Barta and Temple with polynomials for a quadratic potential in a ball

(a) A particle in the unit ball, with ψ = 0 on the boundary, has H = −∇² + V with V = −2r² (ħ²/2m = 1). E₀ is its lowest energy with angular momentum ℓ = 1. Enclose E₀.
(b) As in (a), with V = −4r².
(c) As in (a), with V = −30r².

Bounds are rounded outwards (lower ones down, upper ones up), the second level without V is rounded down, and energy variances are rounded up. Gaps and percentages come from the rounded numbers as printed.

(a) Writing ψ = rYf(r), with Y a spherical harmonic, makes f a radial function in 5 dimensions, with ∇²f = f″ + 4f′/r and weight r⁴.

If f > 0 inside, Barta's inequality gives E₀ ≥ inf U, where U = Hf/f.

For f = (1 − r²)(1 − 5r²/9) = 1 − 14r²/9 + 5r⁴/9, Hf = 140/9 − 158r²/9 + 28r⁴/9 − 10r⁶/9, and
  (9 − 5r²)(U − 140/9) = 538r²/9 + 10r⁴ ≥ 0
so E₀ ≥ 140/9 > 15.555.

For f = (1 − r²)(1 − 23r²/25 + 7r⁴/25) = 1 − 48r²/25 + 6r⁴/5 − 7r⁶/25, Hf = 96/5 − 178r²/5 + 474r⁴/25 − 12r⁶/5 + 14r⁸/25, and
  (1 − r)(1 + r)(25 − 23r² + 7r⁴)(U − 96/5) = 158r²/5 − 102r⁴ + 372r⁶/5 + 14r⁸ = r²(r² − 1/2)²(229/20 + 14r²) + (1539/20)r²(r² − 11/18)² ≥ 0
so E₀ ≥ 96/5 = 19.2.

Without V the second level of this sector is j² > 59, with j the second zero of the Bessel function of order 3/2. As
  V + 2 = 2 − 2r² = 2(1 − r²) ≥ 0
H's second level is E₁ ≥ 59 − 2 = 57 = ρ. If E₁ ≥ ρ, then (H − E₀)(H − ρ) ≥ 0, so a state of mean energy η < ρ and variance σ² gives Temple's bounds η − σ²/(ρ − η) ≤ E₀ ≤ η.

For f = 1 − 8r²/5 + 3r⁴/5, (H − 20)f = −4 + 66r²/5 − 44r⁴/5 − 6r⁶/5. Averaging over the normalized measure, ⟨rⁿ⟩ = 5/(n + 5). Then
  ‖f‖² = ⟨1 − 16r²/5 + 94r⁴/25 − 48r⁶/25 + 9r⁸/25⟩ = 1 − 16/7 + 94/45 − 48/55 + 9/65 = 3104/45045
  (f, (H − 20)f) = ⟨−4 + 98r²/5 − 808r⁴/25 + 104r⁶/5 − 84r⁸/25 − 18r¹⁰/25⟩ = −4 + 14 − 808/45 + 104/11 − 84/65 − 6/25 = −1072/32175
  ‖(H − 20)f‖² = ⟨16 − 528r²/5 + 6116r⁴/25 − 5568r⁶/25 + 1144r⁸/25 + 528r¹⁰/25 + 36r¹²/25⟩ = 16 − 528/7 + 6116/45 − 5568/55 + 88/5 + 176/25 + 36/85 = 91216/294525
so η = 20 + (−1072/32175)/(3104/45045) = 18931/970 and σ² = (91216/294525)/(3104/45045) − (469/970)² < 4.27. Thus E₀ ≥ 18931/970 − 4.27/(57 − 18931/970) > 19.402.

So 19.402 ≤ E₀ ≤ 19.517, a gap of 0.57% of the kinetic energy (20.2). Numerically (uncertified) E₀ ≈ 19.4382. On the same scale the lower bounds 15.555, 19.200 and 19.402 miss it by 19%, 1.2% and 0.18%, and the upper by 0.39%.

(b) For f = (1 − r²)(1 − 5r²/9) = 1 − 14r²/9 + 5r⁴/9, Hf = 140/9 − 176r²/9 + 56r⁴/9 − 20r⁶/9, and
  (9 − 5r²)(U − 140/9) = 376r²/9 + 20r⁴ ≥ 0
so E₀ ≥ 140/9 > 15.555.

For f = (1 − r²)(1 − 43r²/50 + 11r⁴/50) = 1 − 93r²/50 + 27r⁴/25 − 11r⁶/50, Hf = 93/5 − 856r²/25 + 483r⁴/25 − 108r⁶/25 + 22r⁸/25, and
  (1 − r)(1 + r)(50 − 43r² + 11r⁴)(U − 93/5) = 89r²/5 − 192r⁴/5 − 57r⁶/5 + 44r⁸ = r²(r² − 3/5)²(891/100 + 44r²) + (3249/100)r²(r² − 191/285)² ≥ 0
so E₀ ≥ 93/5 = 18.6.

As
  V + 4 = 4 − 4r² = 4(1 − r²) ≥ 0
H's second level is E₁ ≥ 59 − 4 = 55 = ρ.

For f = 1 − 8r²/5 + 3r⁴/5, (H − 19)f = −3 + 48r²/5 − 5r⁴ − 12r⁶/5. Averaging over the normalized measure, ⟨rⁿ⟩ = 5/(n + 5). Then
  ‖f‖² = ⟨1 − 16r²/5 + 94r⁴/25 − 48r⁶/25 + 9r⁸/25⟩ = 1 − 16/7 + 94/45 − 48/55 + 9/65 = 3104/45045
  (f, (H − 19)f) = ⟨−3 + 72r²/5 − 554r⁴/25 + 284r⁶/25 + 21r⁸/25 − 36r¹⁰/25⟩ = −3 + 72/7 − 554/45 + 284/55 + 21/65 − 12/25 = −4208/225225
  ‖(H − 19)f‖² = ⟨9 − 288r²/5 + 3054r⁴/25 − 408r⁶/5 − 527r⁸/25 + 24r¹⁰ + 144r¹²/25⟩ = 9 − 288/7 + 1018/15 − 408/11 − 527/65 + 8 + 144/85 = 55984/255255
so η = 19 + (−4208/225225)/(3104/45045) = 18167/970 and σ² = (55984/255255)/(3104/45045) − (263/970)² < 3.11. Thus E₀ ≥ 18167/970 − 3.11/(55 − 18167/970) > 18.643.

So 18.643 ≤ E₀ ≤ 18.729, a gap of 0.43% of the kinetic energy (20.2). Numerically (uncertified) E₀ ≈ 18.6792. On the same scale the lower bounds 15.555, 18.600 and 18.643 miss it by 15%, 0.39% and 0.18%, and the upper by 0.25%.

(c) For f = (1 − r²)(1 − r²/2) = 1 − 3r²/2 + r⁴/2, Hf = 15 − 44r² + 45r⁴ − 15r⁶, and
  (1 − r)(1 + r)(2 − r²)(U − 16/3) = 58/3 − 72r² + 254r⁴/3 − 30r⁶ = (r² − 2/3)²(42 − 30r²) + (8/3)(r² − 1/2)² ≥ 0
so E₀ ≥ 16/3 > 5.33.

For f = (1 − r²)(1 + r²/6 − r⁴/2) = 1 − 5r²/6 − 2r⁴/3 + r⁶/2, Hf = 25/3 − 34r²/3 − 2r⁴ + 20r⁶ − 15r⁸, and
  (6 + r² − 3r⁴)(U − 29/4) = 13/2 − 101r²/4 − 33r⁴/4 + 90r⁶ = (r² − 1/3)²(207/4 + 90r²) + (3/4)(1 − r²) ≥ 0
so E₀ ≥ 29/4 = 7.25.

As
  V + 30 = 30 − 30r² = 30(1 − r²) ≥ 0
H's second level is E₁ ≥ 59 − 30 = 29 = ρ.

For f = 1 − 3r²/2 + r⁴/2, (H − 8)f = 7 − 32r² + 41r⁴ − 15r⁶. Averaging over the normalized measure, ⟨rⁿ⟩ = 5/(n + 5). Then
  ‖f‖² = ⟨1 − 3r² + 13r⁴/4 − 3r⁶/2 + r⁸/4⟩ = 1 − 15/7 + 65/36 − 15/22 + 5/52 = 694/9009
  (f, (H − 8)f) = ⟨7 − 85r²/2 + 185r⁴/2 − 185r⁶/2 + 43r⁸ − 15r¹⁰/2⟩ = 7 − 425/14 + 925/18 − 925/22 + 215/13 − 5/2 = 223/9009
  ‖(H − 8)f‖² = ⟨49 − 448r² + 1598r⁴ − 2834r⁶ + 2641r⁸ − 1230r¹⁰ + 225r¹²⟩ = 49 − 320 + 7990/9 − 14170/11 + 13205/13 − 410 + 1125/17 = 11851/21879
so η = 8 + (223/9009)/(694/9009) = 5775/694 and σ² = (11851/21879)/(694/9009) − (223/694)² < 6.93. Thus E₀ ≥ 5775/694 − 6.93/(29 − 5775/694) > 7.98.

So 7.98 ≤ E₀ ≤ 8.33, a gap of 1.7% of the kinetic energy (20.9). Numerically (uncertified) E₀ ≈ 8.215. On the same scale the lower bounds 5.33, 7.25 and 7.98 miss it by 14%, 4.6% and 1.1%, and the upper by 0.55%.